Classical spins with off-diagonal and single-ion terms on the honeycomb lattice, with J₁, Γ₁, J₃ and A

The infinite honeycomb lattice consists of the integer points (x, y) with x − y not divisible by 3, with metric R² = x² + xy + y². Each site has a classical unit vector S in three dimensions, and each pair of class 1 has the energy J₁ S·S′ − Γ₁ n_αn_β(S_αS′_β + S_βS′_α) and each pair of class 3 has the energy J₃ S·S′. For the separation (x, y) from S to S′, n is the shortest integer vector along (x + y, −x, −y), and α, β are the axes on which n is not zero. Each site adds A(S_x + S_y + S_z)².

class | R² | example | pairs per site
1 | 1 | (1,0) to (0,1) | 3/2
3 | 4 | (−1,0) to (1,0) | 3/2

Bound the ground-state energy per site, E₀, for (J₁, Γ₁, J₃, A) = (−4, 2, 1, 3), (3, 5, 2, 1), (−2, −3, −1, 3) and (5, 3, −1, 3).

Decimal bounds are rounded outwards (lower ones down, upper ones up). Gaps come from the printed bounds.

The Luttinger–Tisza method relaxes |S| = 1 on every site to ⟨|S|²⟩ = 1 on average. The energy is then a quadratic form in Fourier modes, so E₀ ≥ min λ(k), where λ is the lowest eigenvalue of Λ = ½ Σ M e^(ik·r), summed over the separations r from one sublattice to another, with M the matrix of a bond S·MS′ (and twice the single-ion matrix at r = 0). Here k·r = ux + vy, and the sublattices are those of (0,1) and (1,0). The nonzero upper entries are
Λ(1x,1x) = Λ(1x,1y) = Λ(1x,1z) = Λ(1y,1y) = Λ(1y,1z) = Λ(1z,1z) = Λ(2x,2x) = Λ(2x,2y) = Λ(2x,2z) = Λ(2y,2y) = Λ(2y,2z) = Λ(2z,2z) = A
Λ(1x,2x) = Λ(1y,2y) = Λ(1z,2z) = (1/2)J₁(e^(i(u−v)) + e^(iv) + e^(−iu)) + (1/2)J₃(e^(2iu) + e^(−2iv) + e^(i(−2u+2v)))
Λ(1x,2y) = Λ(1y,2x) = (1/2)Γ₁ e^(−iu)
Λ(1x,2z) = Λ(1z,2x) = (1/2)Γ₁ e^(iv)
Λ(1y,2z) = Λ(1z,2y) = (1/2)Γ₁ e^(i(u−v))

Symmetric points of the zone, with some exact eigenvalues, are:
k₁ = (0°, 0°): (Γ₁ − 3J₁ − 3J₃)/2 (×2), (6A − 3J₁ − 2Γ₁ − 3J₃)/2, (3J₁ − Γ₁ + 3J₃)/2 (×2), (3J₁ + 2Γ₁ + 3J₃ + 6A)/2
k₂ = (120°, 0°): −Γ₁, Γ₁, and four more
k₃ = (120°, 60°): (J₁ + Γ₁ − 3J₃)/2, (3J₃ − J₁ − Γ₁)/2, and four more

For (−4, 2, 1, 3), the largest singular value of M is 6 in class 1 and 1 in class 3, and the single-ion term is at least 0, so term by term E₀ ≥ −(3/2)·6 − (3/2)·1 = −21/2.
In floating point, λ = −11/2, −2, −5.2446 at the symmetric points. The least found is −5.5238, at k = (18.8°, −18.8°). A grid of N steps along each reciprocal period misses at most B(2π/N)²/8, where B sums bounds on Λ's second derivatives in those phases. With B = 58/9, the grids N = 8, 64, 8192 (refined only where needed, in interval arithmetic) have the least λ = −5.5210, −5.5238, −5.5238, and so prove E₀ ≥ −6.02, −5.5316, −5.5239, in 0.5 s. The eigenvector there is elliptical, with axis ratio 0.025 on the first sublattice.
Noncoplanar spins, optimized in the 34-site cell with periods (1,1), (−25,26) (directions not listed), have energies per site, coupling by coupling, of (−5.93370, −1.00927, 1.44115, 0.00064) and E ≤ −5.5011. So −5.5239 ≤ E₀ ≤ −5.5011. Relative to the size of the upper bound, the gaps were 91% (terms) and 0.41% (Luttinger–Tisza).

For (3, 5, 2, 1), the largest singular value of M is 8 in class 1 and 2 in class 3, and the single-ion term is at least 0, so term by term E₀ ≥ −(3/2)·8 − (3/2)·2 = −15.
Here λ = −19/2, −5, −6.2562 at the symmetric points. The least found is −19/2, at k₁. With B = 91/9, the grids N = 8, 64, 8192 each have the least λ = −19/2, and so prove E₀ ≥ −10.28, −9.513, −9.5001.
Collinear spins with periods (1,1), (−1,2), pointing along [−1,−1,−1] at (1,0); [1,1,1] at (0,1), have energies (−9/2, −5, −3, 3) and E = −19/2. So −9.5001 ≤ E₀ ≤ −19/2. The gaps were 58% (terms) and 0.0011% (Luttinger–Tisza, all from the grid and rounding).

For (−2, −3, −1, 3), the largest singular value of M is 5 in class 1 and 1 in class 3, and the single-ion term is at least 0, so term by term E₀ ≥ −(3/2)·5 − (3/2)·1 = −9.
Here λ = −3, −3, −3.1580 at the symmetric points. The least found is −3.1580, at k₃. With B = 17/3, the grids N = 8, 64, 8192 each have the least λ = −3.1580, and so prove E₀ ≥ −3.60, −3.1649, −3.1581, in 0.1 s.
Collinear spins with periods (1,1), (3,−3), pointing along [299,−188,−188] at (1,0), (0,1); [−299,188,188] at (2,0), (0,2), have energies (1, −2.7691, −3/2, 0.1111) and E ≤ −3.1580. So −3.1581 ≤ E₀ ≤ −3.1580. The gaps were 185% (terms) and 0.0032% (Luttinger–Tisza, all from the grid and rounding).

For (5, 3, −1, 3), the largest singular value of M is 8 in class 1 and 1 in class 3, and the single-ion term is at least 0, so term by term E₀ ≥ −(3/2)·8 − (3/2)·1 = −27/2.
Here λ = −9/2, −3, −11/2 at the symmetric points. The least found is −11/2, at k₃. With B = 23/3, the grids N = 8, 64, 8192 each have the least λ = −11/2, and so prove E₀ ≥ −6.10, −5.5093, −5.5001.
Collinear spins with periods (1,1), (3,−3), pointing along [0,1,−1] at (1,0), (0,1); [0,−1,1] at (2,0), (0,2), have energies (−5/2, −3/2, −3/2, 0) and E = −11/2. So −5.5001 ≤ E₀ ≤ −11/2. The gaps were 145% (terms) and 0.0018% (Luttinger–Tisza, all from the grid and rounding).